Ground-state phase diagram of the 4-state Potts model on the stuffed kagome lattice

The infinite stuffed kagome lattice consists of the integer points (x, y), of type A where x and y are both even and B elsewhere, with metric R² = x² + xy + y². Each site has one of 4 colours s, and H = Σ J δ(sᵢ, sⱼ), counting each pair once, with couplings labelled by symmetry class.

class | R² | example | pairs per site
1 | 1 | (0,0) to (1,0), A–B | 3/2
1′ | 1 | (1,0) to (0,1), B–B | 3/2
2′ | 3 | (−1,0) to (0,1), B–B | 3/2

Bound the ground-state energy per site, E₀, for all real J₁, J₁′ and J₂′.

With spatial averages P = ⟨δ(sᵢ, sⱼ)⟩, the energy per site is E = (3/2)J₁P₁ + (3/2)J₁′P₁′ + (3/2)J₂′P₂′. An inequality that holds in every state of a small cluster can be averaged over all the cluster's symmetry images. That makes it a linear constraint on these moments in any configuration, periodic or not. Below, a, b, c, … are the values on a cluster's sites, in order, and brackets give the classes of their pairs.

On the triangle a (−1,0), b (0,0), c (0,1) [ab, bc in class 1; ac in 2′], weights 1, −1, 1 give ⟨Σ N²⟩ = 3 − 4P₁ + 2P₂′ ≥ 1, or L₁ = 1 − 2P₁ + P₂′ ≥ 0. Here N is the total weight of the sites of one colour, and 4 integers with a given sum have the least Σ N² when as equal as possible.
On the equilateral triangle a (0,0), b (1,0), c (0,1) [ab, ac in 1; bc in 1′], weights −1, 1, 1 give ⟨Σ N²⟩ = 3 − 4P₁ + 2P₁′ ≥ 1, or L₂ = 1 − 2P₁ + P₁′ ≥ 0.
On (1,0), (−1,1), (0,1) [ac, bc in 1′; ab in 2′], weights 1, 1, −1 give ⟨Σ N²⟩ = 3 − 4P₁′ + 2P₂′ ≥ 1, or L₃ = 1 − 2P₁′ + P₂′ ≥ 0.
On the centred triangle a (1,−1), b (−1,0), c (0,0), d (0,1) [ac, bc, cd in 1; ab, ad, bd in 2′], weights 1, 1, −1, 1 give ⟨Σ N²⟩ = 4 − 6P₁ + 6P₂′ ≥ 1+1, or L₄ = 1 − 3P₁ + 3P₂′ ≥ 0.
On the rhombus a (0,0), b (1,0), c (−1,1), d (0,1) [ab, ac, ad in 1; bd, cd in 1′; bc in 2′], weights −1, 1, 1, 1 give ⟨Σ N²⟩ = 4 − 6P₁ + 4P₁′ + 2P₂′ ≥ 1+1, or L₅ = 1 − 3P₁ + 2P₁′ + P₂′ ≥ 0.

These, with the obvious P₁ ≥ 0, P₁′ ≥ 0, P₂′ ≥ 0 and 1 − P₂′ ≥ 0, enclose a polytope with 11 vertices. As E is linear, its least value at a vertex bounds E₀ from below.

vertex | k with Lₖ = 0 | P₁ | P₁′ | P₂′ | E
I | 1, 2, 3 | 1 | 1 | 1 | (3J₁ + 3J₁′ + 3J₂′)/2
II | 1, 2, 4, 5 | 2/3 | 1/3 | 1/3 | (2J₁ + J₁′ + J₂′)/2
III | 4, 5 | 1/3 | 0 | 0 | J₁/2
IV | 3 | 0 | 1 | 1 | (3J₁′ + 3J₂′)/2
V | – | 0 | 0 | 0 | 0
VI | 1, 3, 4 | 2/3 | 2/3 | 1/3 | (2J₁ + 2J₁′ + J₂′)/2
VII | 2 | 1/2 | 0 | 1 | (3J₁ + 6J₂′)/4
VIII | 3, 4 | 1/3 | 1/2 | 0 | (2J₁ + 3J₁′)/4
IX | 3 | 0 | 1/2 | 0 | 3J₁′/4
X | – | 0 | 0 | 1 | 3J₂′/2
XI | 2, 5 | 1/2 | 0 | 1/2 | (3J₁ + 3J₂′)/4

Periodic structures realize these:
I: colour 1 everywhere.
II: colour 1 at (1,0); otherwise colour 2, with periods (2,0), (0,2) (4-site cell).
III: colour 1 at (1,1); colour 2 at (1,0); otherwise colour 3, with periods (2,0), (0,2) (4-site cell).
IV: colour 1 on type A and colour 2 on type B.
V: colour 1 at (0,1); colour 2 at (0,0); colour 3 at (1,0); otherwise colour 4, with periods (2,0), (0,2) (4-site cell).
VI: colour 1 where y ≡ 0, 3 mod 4; otherwise colour 2 (8-site cell).
VII: colour 1 at (0,0), (0,1), (3,1), (1,2); colour 2 at (1,0), (2,0), (2,1), (1,3); otherwise colour 3, with periods (2,2), (−2,4) (12-site √3×√3 cell).
VIII: colour 1 at (0,0), (1,0), (0,1), (1,1); colour 2 at (2,0), (3,0), (2,1), (3,1); otherwise colour 3, with periods (2,2), (−2,4) (12-site √3×√3 cell).
IX: colour 1 at (1,0), (0,1), (1,1); colour 2 at (3,0), (2,1), (3,1); colour 3 at (1,2), (0,3), (1,3); otherwise colour 4, with periods (2,2), (−2,4) (12-site √3×√3 cell).
X: colour 1 where x − y ≡ 0 mod 3; colour 2 for 2; otherwise colour 3 (12-site √3×√3 cell).
XI: colour 1 at (0,0), (1,0), (3,1), (0,3); colour 2 at (2,0), (3,0), (1,1), (2,3); colour 3 at (2,1), (2,2), (3,2), (1,3); otherwise colour 4, with periods (4,0), (0,4) (16-site 2×2 cell).

As all 11 are realized, the bound is always exact. A realized vertex is a ground state wherever no adjacent vertex (in brackets) is lower, for example:
V: J₁ ≥ 0 (III), J₁′ ≥ 0 (IX), J₂′ ≥ 0 (X).
VI: J₁ + J₁′ + 2J₂′ ≥ 0 (I), J₁′ ≤ 0 (II), 2J₁ + J₁′ + 2J₂′ ≤ 0 (VIII).
VII: J₁ + 2J₁′ ≥ 0 (I), J₁ ≤ 0 (X), J₂′ ≤ 0 (XI).
VIII: J₁′ ≤ 0 (III), 2J₁ + J₁′ + 2J₂′ ≥ 0 (VI), J₁ ≤ 0 (IX).
IX: J₁′ + 2J₂′ ≥ 0 (IV), J₁′ ≤ 0 (V), J₁ ≥ 0 (VIII).
X: J₁′ ≥ 0 (IV), J₂′ ≤ 0 (V), J₁ ≥ 0 (VII).
XI: J₁ + 2J₁′ ≥ J₂′ (II), J₁ + 3J₂′ ≤ 0 (III), J₂′ ≥ 0 (VII).

The last table starts from the box in which each moment has its own range, and admits the Lₖ by cluster size. It counts the region's vertices and those that a structure realizes. The searches whose results were kept took under 0.01 s, with candidate clusters and inequalities already listed.

inequalities | vertices | realized | relative volume
none | 8 | 4 | 2.07
up to 3 sites | 8 | 6 | 1.04
up to 4 sites | 11 | 11 | 1.00